Weighted cluster bounds for the extended Hubbard model on a two-dimensional net with triangles, four-rings and four sites per cell at n = 1

Spin-½ electrons move on an infinite two-dimensional lattice with sites A, B, C and D in each cell. Each cell's bonds, with the far end's cell offset in brackets, are of five types:
  α: A–C, C–A(0,1)
  β: A–D, B–C
  γ: C–D, B–A(0,1)
  δ: B–D(1,0)
  ζ: C–A(1,0)
Coordination numbers are 5 for A and C, and 3 for B and D.

  H = Σ_bonds [−t T_ij + V q_i q_j] + Σ_sites (U/2) q_i²,

with T_ij = Σ_σ (c†_iσ c_jσ + h.c.) and q_i = n_i − 1. Here t = 1, V = 1 and U = 4. There is n = 1 electron per site, and e is the ground-state energy per site. How well do clusters of 2 to 8 sites bound e from below?

Bounds are rounded outwards (lower ones down, upper ones up), and levels are rounded down unless marked “about”. Unless stated otherwise, gaps and percentages come from the printed numbers.

Single bonds. Sharing each site's terms equally among its bonds writes H as a sum of two-site operators h.
  α, 2 per cell (1 = A, 2 = C): h = −T_12 + q_1 q_2 + 0.4(q_1² + q_2²). With N = 0 to 4 electrons the lowest levels are 1.8, −0.6, −0.1 − 0.1√401 ≥ −2.1025, −0.6 and 1.8.
  β, 2 per cell (1 = A, 2 = D): h = −T_12 + q_1 q_2 + 0.4 q_1² + (2/3) q_2². The levels are 31/15, 8/15 − (1/15)√229 ≥ −0.4756, −1.9670, 8/15 − (1/15)√229 ≥ −0.4756 and 31/15.
  γ, 2 per cell (1 = C, 2 = D): the same h as β.
  δ, 1 per cell (1 = B, 2 = D): h = −T_12 + q_1 q_2 + (2/3)(q_1² + q_2²). The levels are 7/3, −1/3, 1/6 − (1/6)√145 ≥ −1.8403, −1/3 and 7/3.
  ζ, 1 per cell (1 = C, 2 = A): the same h as α.
The minima add, so e ≥ [2 × (−2.1025) + 2 × (−1.967) + 2 × (−1.967) − 1.8403 − 2.1025]/4 ≥ −4.0040.

Upper bounds come from trial states. Uncorrelated sites, filled at random so as to minimize just the on-site terms, have energy 0. A Hartree–Fock state (local spins up to 0.23, hardly any net spin) gives e ≤ −0.9000. Separate strips holding 9/10 of the bonds, in matrix-product states of bond dimension 120, give e ≤ −0.8856. A gap is the distance from a lower bound to −0.9000, relative to the energy 0.9000 gained over the uncorrelated sites.

Anderson's clusters. Averaging a ground state over the lattice's symmetries keeps its energy and gives equivalent terms equal means. The equivalent sites are A ~ C and B ~ D. So if a cluster operator h has the same total coefficient, for each type of term, as one cell of H − μ Σ q_i, then 4e = ⟨h⟩, which is at least the lowest level λ of h over all sectors of particle number and Sᶻ. Each bound has its own best μ, and a cluster's means refer to a mixture of the lowest states of h with the right density. Several clusters (I, II, …) may share h, and then their λ add. In equal sharing, each of them counts once for every symmetric copy that it has per cell. The table gives the lower bound on e when each total is shared equally, and when the shares are optimized. Sites are named by position, so B10 is site B of cell (1,0).
row | sites | shape | bonds | largest sector | equal weights | optimized | gap | seconds
(a) | A00 C00 D00; B00 C00 D10; B00 C00 A10 | triangle; path; path | 1α 1β 1γ; 1β 1δ; 1β 1ζ | 9 | −2.3767 | −2.0732 | 130% | 0.2
(b) | B00 C00 A01 D10; B00 C00 A10 D10 | triangle, one dangling site; 4-ring | 1α 1β 1γ 1δ; 2β 1δ 1ζ | 36 | −2.0026 | −1.8916 | 110% | 0.3
(c) | B00 C00 A01 A10 D10 | triangle, 4-ring | 1α 2β 1γ 1δ 1ζ | 100 | −1.7372 | −1.4947 | 66% | 0.2
(d) | B00 C00 A01 A10 C10 D10 | two triangles, 4-ring | 2α 2β 2γ 1δ 1ζ | 400 | −1.4812 | −1.4543 | 62% | 0.3
(e) | A00 B00 C00 D00 A01 A10 D10 | two triangles, 4-ring | 2α 3β 2γ 1δ 1ζ | 1225 | −1.4418 | −1.2464 | 38% | 3
(f) | B00 C00 A01 C01 A10 C10 D10 A11 | two triangles, 4-ring, two 6-rings | 4α 2β 2γ 1δ 2ζ | 4900 | −1.4297 | −1.3474 | 50% | 11
Optimized, (e) with 7 sites beats every equal-weight row.

Number the sites as listed, from 1. Row (b) has bonds α 23, β 12, γ 13, δ 14 in I and β 12 34, δ 14, ζ 23 in II. Its optimized weights, at μ = 0.65, round to
  h on I = −2 T_23 − 1.28 T_12 − 2 T_13 − 0.68 T_14 + 1.06 q_2² + 1.65 q_3² + 4.25 q_1² − 0.48 q_4² + 2 q_2 q_3 + 1.92 q_1 q_2 + 2 q_1 q_3 + 1.32 q_1 q_4 − 1.64 q_2 − 2.04 q_3 − 0.99 q_1 − 0.04 q_4.
  h on II = −0.72(T_12 + T_34)/2 − 0.32 T_14 − T_23 + 1.29(q_2² + q_3²)/2 + 0.23(q_1² + q_4²)/2 + 0.08(q_1 q_2 + q_3 q_4)/2 − 0.32 q_1 q_4 + q_2 q_3 + 2.38(q_2 + q_3)/2 − 0.27(q_1 + q_4)/2.
With 0, 1, 2, … electrons the lowest levels are about 18.43, 6.10, −2.78, −5.262, −5.258, −5.251, −4.19, −0.31, 9.01 on I; 0.17, −1.42, −2.22, −2.305, −2.309, −2.298, −2.313, 0.48, 4.39 on II. The proved minima give e ≥ [−5.2620 − 2.3132]/4 = −1.8938. A separate certificate, not shown, has less rounded coefficients, and its own minima over all particle numbers give −1.8916.

Row (c) has bonds α 23, β 12 45, γ 13, δ 15, ζ 24. Its optimized weights, at μ = 0.15, round to
  h = −2 T_23 − 1.56 T_12 − 0.44 T_45 − 2 T_13 − T_15 − T_24 + 2.09 q_2² + 1.75 q_3² + 0.16 q_4² + 3.48 q_1² + 0.52 q_5² + 2 q_2 q_3 + 2.35 q_1 q_2 − 0.35 q_4 q_5 + 2 q_1 q_3 + q_1 q_5 + q_2 q_4 − 0.17 q_2 − 0.63 q_3 + 0.5 q_4 − 0.7 q_1 + 0.4 q_5.
The levels are about 16.60, 4.73, −3.92, −5.82, −5.977, −5.980, −5.979, −3.97, −0.47, 5.88, 15.40. The proved minimum gives e ≥ −5.9799/4 ≥ −1.4950. A separate certificate with less rounded coefficients gives −1.4947.

Row (d) has bonds α 23 45, β 12 46, γ 13 56, δ 16, ζ 24. Its optimized weights, at μ = −0.23, round to
  h = −2(T_23 + T_45)/2 − 2(T_12 + T_46)/2 − 2(T_13 + T_56)/2 − T_16 − T_24 + 2.31(q_2² + q_4²)/2 + 1.69(q_3² + q_5²)/2 + 4(q_1² + q_6²)/2 + 2(q_2 q_3 + q_4 q_5)/2 + 2(q_1 q_2 + q_4 q_6)/2 + 2(q_1 q_3 + q_5 q_6)/2 + q_1 q_6 + q_2 q_4 + 0.96(q_2 + q_4)/2 − 0.5(q_3 + q_5)/2 + 0.46(q_1 + q_6)/2.
The levels are about 15.08, 8.21, 2.32, −1.58, −4.85, −5.819, −5.817, −4.88, −3.28, 0.01, 4.02, 9.93, 16.92. The proved minimum gives e ≥ −5.8190/4 ≥ −1.4548. A separate certificate with less rounded coefficients gives −1.4543.

Row (e) has bonds α 13 35, β 14 23 67, γ 25 34, δ 27, ζ 36. In its certificate, at μ = 0.25, h is the sum over rows of the coefficient times the average of the operators.
operators | equal share | mean at equal shares (uncertified) | optimized coefficient, rounded
T_ij on α bonds, total −2:
  T_13 | 1/2 | 1.00 | −0.93
  T_35 | 1/2 | 0.88 | −1.07
T_ij on β bonds, total −2:
  T_14 | 1/3 | 1.40 | −0.35
  T_23 | 1/3 | 0.35 | −1.31
  T_67 | 1/3 | 1.19 | −0.34
T_ij on γ bonds, total −2:
  T_25 | 1/2 | 1.42 | −0.8
  T_34 | 1/2 | 0.63 | −1.2
q_i² on A and C, total 4:
  q_1² | 1/4 | 0.40 | 0.07
  q_3² | 1/4 | 0.48 | 3.19
  q_5² | 1/4 | 0.41 | 0.65
  q_6² | 1/4 | 0.42 | 0.09
q_i² on B and D, total 4:
  q_2² | 1/3 | 0.41 | 2.76
  q_4² | 1/3 | 0.29 | 0.57
  q_7² | 1/3 | 0.35 | 0.67
q_i q_j on α bonds, total 2:
  q_1 q_3 | 1/2 | −0.11 | 0.61
  q_3 q_5 | 1/2 | −0.13 | 1.39
q_i q_j on β bonds, total 2:
  q_1 q_4 | 1/3 | −0.17 | 0.03
  q_2 q_3 | 1/3 | −0.02 | 2.07
  q_6 q_7 | 1/3 | −0.16 | −0.1
q_i q_j on γ bonds, total 2:
  q_2 q_5 | 1/2 | −0.23 | 1.24
  q_3 q_4 | 1/2 | −0.05 | 0.76
q_i on A and C, total −0.5:
  q_1 | 1/4 | −0.23 | −0.21
  q_3 | 1/4 | −0.09 | −0.41
  q_5 | 1/4 | 0.11 | −0.07
  q_6 | 1/4 | 0.22 | 0.19
q_i on B and D, total −0.5:
  q_2 | 1/3 | −0.03 | −0.3
  q_4 | 1/3 | −0.05 | −0.29
  q_7 | 1/3 | 0.08 | 0.09
The terms that leave no choice add −T_27 − T_36 + q_2 q_7 + q_3 q_6.
The levels are about 17.00, 6.38, −0.61, −3.19, −4.64, −4.984, −4.987, −4.986, −4.985, −4.962, −4.70, −3.16, −0.63, 5.32, 15.00. The proved minimum gives e ≥ −4.9872/4 = −1.2468. A separate certificate with less rounded coefficients gives −1.2464. Equal weights let ⟨T_14⟩ exceed ⟨T_23⟩ by 1.05, and the optimum brings both to about 0.66.

Reweighting (e) gains 0.1954, or 36% of its gap at equal weights. By the unrounded bounds of separate runs, reweighting only T_ij gives 40% of that gain, only q_i q_j gives 22%, only q_i gives 16% and only q_i² gives 6%. Reweighting all but T_ij gives 73%, all but q_i q_j gives 88%, all but q_i gives 89% and all but q_i² gives 45%.

The gap 0.3464 of (e) splits among the terms of H by the difference of their uncertified means:
term | coefficient per site | mean in the bound | in the best trial state | part of the gap
T_ij on α bonds | −0.5 | 0.833 | 0.885 | −0.026
T_ij on β bonds | −0.5 | 0.658 | 0.552 | 0.053
T_ij on γ bonds | −0.5 | 1.036 | 0.951 | 0.043
T_ij on δ bonds | −0.25 | 1.212 | 1.057 | 0.039
T_ij on ζ bonds | −0.25 | 0.774 | 0.598 | 0.044
q_i² on A and C | 1 | 0.388 | 0.489 | 0.101
q_i² on B and D | 1 | 0.333 | 0.394 | 0.061
q_i q_j on α bonds | 0.5 | −0.092 | −0.101 | −0.005
q_i q_j on β bonds | 0.5 | −0.072 | −0.044 | 0.014
q_i q_j on γ bonds | 0.5 | −0.119 | −0.118 | 0.001
q_i q_j on δ bonds | 0.25 | −0.160 | −0.136 | 0.006
q_i q_j on ζ bonds | 0.25 | −0.102 | −0.041 | 0.015

Result: −1.2464 ≤ e ≤ −0.9000, a gap of 38%. The lower bound comes from the separate certificate for row (e).